A particle in a dodecomino with two partitions

A B · ·
C D E F
G H I J
K L · ·

A to L are unit squares. Walls of zero thickness stand between A and B and between F and J. Bound the lowest eigenvalue λ of the continuum −∇² in the lettered region, with ψ = 0 on its walls. Where is the coarse lower bound's slack?

Bounds are rounded outwards (lower ones down, upper ones up). Gaps come from the printed bounds.

Enlarging the region lowers λ, so the enclosing 4×4 box gives λ ≥ π²(1/16 + 1/16) ≥ 1.233. Rounding it into a disc of the same area 12 also lowers it (Faber–Krahn), so λ ≥ 2.4048²π/12 ≥ 1.514. Along a wall-to-wall chord of length ℓ, the kinetic energy is at least π²/ℓ² per unit probability. Summed over the axis-parallel chords through a point, 1/ℓ² is 1/16 + 1/16 = 1/8 in C, D, G and H; 1/16 + 1/4 = 5/16 in E, I, K and L; 1/16 + 1 = 17/16 in A, B, F and J. So λ ≥ π²/8 ≥ 1.233.

The inscribed 3×2 rectangle CDEGHI gives λ ≤ 13π²/36 ≤ 3.565. A better trial state mixes the normalized ground states of four rectangles, each extended by zero: u₁ on CDEGHI (3×2, level 3.565), u₂ on CDGHKL (2×3, level 3.565), u₃ on BDHL (1×4, level 10.49) and u₄ on GHIJ (4×1, level 10.49). Where they overlap, (∫uᵢuⱼ, ∫∇uᵢ·∇uⱼ) is (0.656, 1.44) for u₁u₂; (0.607, 1.05) for u₁u₃; (0.534, 1.65) for u₁u₄ and u₂u₃; (0.429, 0.737) for u₂u₄; (0.335, 0.415) for u₃u₄. These are rounded to the safe side, and ψ = 10u₁ + 10u₂ + u₃ + u₄ has ∫ψ² ≥ 375.95 and ∫|∇ψ|² ≤ 1124.55, so λ ≤ 2.992.

Hersch's method gives each shared edge its own number p, and adds p∫ψ² over that edge to the energy on one side and −p∫ψ² on the other, which changes nothing in total. Each square then separates into intervals with these Robin coefficients at their ends (∞ at walls), and λ is at least the lowest square's level. The table gives each interval's two coefficients and its ground state, with rounded constants and coordinates measured within the square, and adds up the exact levels, each rounded down.

square | x ends: ground state | y ends: ground state | level ≥
A | (∞, ∞): sin(πx) | (−2.77, ∞): sinh(2.75(1−y)) | 9.869 − 7.548 = 2.321
B | (∞, ∞): sin(πx) | (−2.77, ∞): sinh(2.75(1−y)) | 9.869 − 7.548 = 2.321
C | (∞, −0.56): sin(1.10x) | (−0.19, 2.77): sin(1.03(1−y) + 0.36) | 1.209 + 1.065 = 2.274
D | (0.56, 0.73): cos(1.08x − 0.48) | (−0.16, 2.77): sin(1.06(1−y) + 0.36) | 1.157 + 1.115 = 2.272
E | (−0.73, 2.77): sin(0.103(1−x) + 0.037) | (−0.1, ∞): sin(1.50(1−y)) | 0.010 + 2.263 = 2.273
F | (−2.77, ∞): sinh(2.75(1−x)) | (∞, ∞): sin(πy) | −7.548 + 9.869 = 2.321
G | (∞, −0.45): sin(1.22x) | (0.73, 0.19): cos(0.894y − 0.68) | 1.479 + 0.799 = 2.278
H | (0.45, 0.9): cos(1.09x − 0.39) | (1.31, 0.16): cos(1.05y − 0.90) | 1.177 + 1.097 = 2.274
I | (−0.9, 2.77): sinh(0.622(1−x) + 0.23) | (∞, 0.1): sin(1.63y) | −0.388 + 2.663 = 2.275
J | (−2.77, ∞): sinh(2.75(1−x)) | (∞, ∞): sin(πy) | −7.548 + 9.869 = 2.321
K | (∞, −0.44): sin(1.23x) | (∞, −0.73): sin(0.876y) | 1.503 + 0.767 = 2.270
L | (0.44, ∞): sin(1.81(1−x)) | (∞, −1.31): sinh(0.995y) | 3.273 − 0.990 = 2.283

Hence λ ≥ 2.270, set by K. Subdividing tightens this. Each row below uses the optimal p on its grid for the lower bound, and Rayleigh–Ritz with piecewise biquadratic functions for the upper one. Graded parts grow as 1:3:5:… from both ends.

parts per side | numbers p | functions | lower | upper | gap/upper | time
1 | 14 | 29 | 2.276 | 2.538 | 10% | 8 ms
2 equal | 76 | 153 | 2.334 | 2.499 | 6.6% | 20 ms
4 equal | 344 | 689 | 2.393 | 2.481 | 3.5% | 40 ms
8 equal | 1456 | 2913 | 2.428 | 2.472 | 1.8% | 0.1 s
8 graded | 1456 | 2913 | 2.447 | 2.467 | 0.81% | 0.1 s
16 graded | 5984 | 11969 | 2.4590 | 2.4650 | 0.24% | 0.8 s

The certificate's 2.270 closes 79% of the gap between Faber–Krahn's 1.514 and the upper bound 2.4650.

With undivided squares, the best p makes all 12 levels equal, and their Lagrange multipliers act as probabilities. On the best trial state the 12 inequalities have a total slack of 2.4650 − 2.276 ≈ 0.19. The shares, uncertified, are:

square | multiplier | trial probability | slack
H | 31.2% | 32.3% | 35.1%
D | 22.9% | 22.7% | 22.5%
G | 12.5% | 14.3% | 0.4%
C | 7.9% | 8.3% | 9.7%
I | 8.5% | 7.3% | 9.3%
E | 7.8% | 6.6% | 7.2%
L | 4.5% | 4.3% | 5.1%
K | 3.1% | 3.2% | 0.4%
B | 0.9% | 0.6% | 3.8%
A | 0.3% | 0.2% | 3.3%
J, F (each) | 0.2% | 0.1% | 1.6%